Testing the harmonic approximation for a cosh-type well on the line

(a) A particle on the line has H = −d²/dx² + V with V = (1/2) cosh²x − 4 sech⁴x (ħ²/2m = 1). E₀ is its lowest energy. Let C be the estimate of E₀ from the harmonic approximation at the minimum of V. Prove or refute the claim E₀ ≥ C.
(b) As in (a), with V = cosh²x − 4 sech⁴x.
(c) As in (a), with V = 2 cosh²x − 4 sech⁴x.

Bounds are rounded outwards (lower ones down, upper ones up), and in the proof C is rounded towards E₀. Gaps and percentages come from the rounded numbers as printed.

(a) The ground state has no node, so work among even states. Put y = sech²x ∈ (0, 1], so that y′ = −2y tanh x, tanh²x = 1 − y and V = 1/(2y) − 4y².

V is least at x = 0, where V ≈ −7/2 + (17/2)x², a 1-dimensional oscillator. So C = −7/2 + √(17/2) = √34/2 − 7/2 > −0.585.

The state ψ = (sech x)^a has ⟨yⁿ⁺¹⟩/⟨yⁿ⟩ = 2(a + n)/(2a + 2n + 1), and kinetic energy a²/(2a + 1). So ⟨H⟩ = a²/(2a + 1) + (2a − 1)/(4(a − 1)) − 16a(a + 1)/((2a + 1)(2a + 3)), which has a minimum near a = 2.30, and a = 5/2 gives E₀ ≤ 25/24 + 2/3 − 35/12 = −29/24 < −1.208. That is less than C, so the claim is false.

A valid lower bound. For real W(x), integrating ‖ψ′ + Wψ‖² by parts gives H = A†A + U, with A = d/dx + W and U = V + W′ − W². As A†A ≥ 0, E₀ ≥ inf U, and a number lies under U if the difference can be written with no negative term. With W = (a + by²) tanh x, U = 1/(2y) − a² + (a² + a)y − (2ab + 4b + 4)y² + (2ab + 5b)y³ − b²y⁴ + b²y⁵, and inf U is largest near a = 2.04 and b = 0.207. For W = (41/20 + y²/5) tanh x,
  W′ = 41y/20 − 4y²/5 + y³ and W² = 1681/400 − 1681y/400 + 41y²/50 − 41y³/50 + y⁴/25 − y⁵/25
  U = 1/(2y) − 1681/400 + 2501y/400 − 281y²/50 + 91y³/50 − y⁴/25 + y⁵/25
  y(U + 63/50) = 1/2 − 1177y/400 + 2501y²/400 − 281y³/50 + 91y⁴/50 − y⁵/25 + y⁶/25 = (1/25)y⁴(y − 1/2)² + (1 − y)[(y − 1/2)²(2 − 181y/100) + y/100] ≥ 0
so E₀ ≥ −63/50 = −1.26.

So −1.260 ≤ E₀ ≤ −1.208, a gap of 2.3% of the zero-point energy (2.28). Numerically (uncertified) E₀ ≈ −1.2228. On the same scale the lower bound misses it by 1.6%, and the upper by 0.65%. C ≈ −0.5845 lies above the numerical E₀ by 28% of that scale.

(b) Put y = sech²x ∈ (0, 1], so that y′ = −2y tanh x, tanh²x = 1 − y and V = 1/y − 4y².

V is least at x = 0, where V ≈ −3 + 9x², a 1-dimensional oscillator. So C = −3 + 3 = 0.

The state ψ = (sech x)^a has ⟨yⁿ⁺¹⟩/⟨yⁿ⟩ = 2(a + n)/(2a + 2n + 1), and kinetic energy a²/(2a + 1). So ⟨H⟩ = a²/(2a + 1) + (2a − 1)/(2(a − 1)) − 16a(a + 1)/((2a + 1)(2a + 3)), which has a minimum near a = 2.58, and a = 5/2 gives E₀ ≤ 25/24 + 4/3 − 35/12 = −13/24 < −0.541. That is less than C, so the claim is false.

A valid lower bound. With W = a tanh x, U = 1/y − a² + (a² + a)y − 4y², and inf U is largest near a = 2.37. For W = (19/8) tanh x,
  W′ = 19y/8 and W² = 361/64 − 361y/64
  U = 1/y − 361/64 + 513y/64 − 4y²
  y(U + 41/64) = 1 − 5y + 513y²/64 − 4y³ = 4(y − 1/2)²(1 − y) + y²/64 ≥ 0
so E₀ ≥ −41/64 > −0.641.

So −0.641 ≤ E₀ ≤ −0.541, a gap of 4.1% of the zero-point energy (2.45). Numerically (uncertified) E₀ ≈ −0.5530. On the same scale the lower bound misses it by 3.6%, and the upper by 0.49%. C = 0 lies above the numerical E₀ by 23% of that scale.

(c) Put y = sech²x ∈ (0, 1], so that y′ = −2y tanh x, tanh²x = 1 − y and V = 2/y − 4y².

V is least at x = 0, where V ≈ −2 + 10x², a 1-dimensional oscillator. So C = −2 + √10 > 1.162.

The state ψ = (sech x)^a has ⟨yⁿ⁺¹⟩/⟨yⁿ⟩ = 2(a + n)/(2a + 2n + 1), and kinetic energy a²/(2a + 1). So ⟨H⟩ = a²/(2a + 1) + (2a − 1)/(a − 1) − 16a(a + 1)/((2a + 1)(2a + 3)), which has a minimum near a = 2.97, and a = 3 gives E₀ ≤ 9/7 + 5/2 − 64/21 = 31/42 < 0.739. That is less than C, so the claim is false.

A valid lower bound. With W = (a + by + ky²) tanh x, U = 2/y − a² + (a² − 2ab + a − 2b)y + (2ab − 2ak − b² + 3b − 4k − 4)y² + (2ak + b² − 2bk + 5k)y³ + (2bk − k²)y⁴ + k²y⁵, and inf U is largest near a = 3.43, b = −1.55 and k = 0.823. For W = (17/5 − 3y/2 + 4y²/5) tanh x,
  W′ = 32y/5 − 77y²/10 + 4y³ and W² = 289/25 − 544y/25 + 1789y²/100 − 1009y³/100 + 76y⁴/25 − 16y⁵/25
  U = 2/y − 289/25 + 704y/25 − 2959y²/100 + 1409y³/100 − 76y⁴/25 + 16y⁵/25
  y(U − 69/100) = 2 − 49y/4 + 704y²/25 − 2959y³/100 + 1409y⁴/100 − 76y⁵/25 + 16y⁶/25 = (y − 1/2)²[(y − 7/8)²[(16/25)(y − 1)² + 192/275] + (2052/275)(y − 18/19)²] + (729/7600)(y − 23/27)² ≥ 0
so E₀ ≥ 69/100 = 0.69.

So 0.690 ≤ E₀ ≤ 0.739, a gap of 1.8% of the zero-point energy (2.72). Numerically (uncertified) E₀ ≈ 0.7238. On the same scale the lower bound misses it by 1.2%, and the upper by 0.56%. C ≈ 1.1623 lies above the numerical E₀ by 16% of that scale.